Sums of squares for a spin-½ chain of period two with XIZ, ZX, X and Z terms

Each cell n ∈ ℤ has two spins ½, with Pauli matrices (Xₙ, Yₙ, Zₙ) and (X′ₙ, Y′ₙ, Z′ₙ), and

H = Σₙ [XₙZₙ₊₁ + 0.5 Z′ₙXₙ₊₁ − X′ₙ + Z′ₙ].

Bound the ground-state energy per cell, e, by writing H as a constant plus squares.

Bounds are rounded outwards (lower ones down, upper ones up), but values after ≈ are rounded to the nearest. Gaps come from the printed numbers.

Term by term, e ≥ −3.5. Anticommuting terms do better: (−X′₁ + Z′₁)² = 2 and (X₁Z₂ + 0.5Z′₁X₂)² = 1.25, so e ≥ −√2 − √1.25 ≥ −2.533.

A square A†A has a nonnegative mean, and a Pauli string's lies in [−1, 1]. Write ≃ for equality once summed over translates.
A = 6 − 6iY′₁ + 10Z′₁ + 3X₂ has A†A = 181 − 120X′₁ + 120Z′₁ + 36X₂ + 60Z′₁X₂ ≃ 181 + 36X₁ − 120X′₁ + 120Z′₁ + 60Z′₁X₂.
B = 10 − 4X₂ + 2Z₂ + 5X₁Z₂ + 5X₂Z₃ has B†B = 170 + 20X₁ − 80X₂ + 40Z₂ − 40Z₃ + 100X₁Z₂ + 100X₂Z₃ ≃ 170 − 60X₁ + 200X₁Z₂.
The summand of H is then ≃ (1/120) A†A + (1/200) B†B − 283/120, so e ≥ −283/120 ≈ −2.3583.

Matrix-product states of bond dimension χ give e ≤ −2.2848 (χ = 2) and −2.2877 (χ = 4 to 32). From its unrounded means, the best has ⟨A†A⟩ = 2.84 and ⟨B†B⟩ = 9.3697. With their weights these contribute 0.0237 + 0.0468 = 0.0705, which up to rounding is its excess over −283/120. The best product state found has −2.2008, which puts the correlation energy at about 0.0869. Gaps to −2.2877 below are fractions of that.

A semidefinite program finds the best squares built from all strings, of limited length, in a window of sites (ordered 1, 1′, 2, …), with leftover terms of H bounded by their size:

most factors | most sites spanned | window | strings | e ≥ | gap | time
1 | 1 | 4 | 13 | −2.551 | 303% | 0.02 s
1 | 1 | 12 | 37 | −2.540 | 290% | 0.04 s
2 | 2 | 4 | 40 | −2.50001 | 244% | 0.05 s
2 | 2 | 10 | 112 | −2.486 | 228% | 0.7 s
2 | 3 | 6 | 100 | −2.308 | 23% | 0.3 s
3 | 3 | 4 | 112 | −2.50001 | 244% | 0.1 s
3 | 3 | 6 | 208 | −2.308 | 23% | 3 s
2 | 3 | 10 | 184 | −2.2930 | 6.1% | 5 s

So −2.2930 ≤ e ≤ −2.2877. The lower bound comes from the row (2, 3, 10), by a separate certificate that is not printed.

uncertified mean | best row's optimum | trial state
XₙZₙ₊₁ | −0.615 | −0.599
Z′ₙXₙ₊₁ | −0.570 | −0.590
X′ₙ | 0.613 | 0.608
Z′ₙ | −0.780 | −0.786
Xₙ | 0.649 | 0.681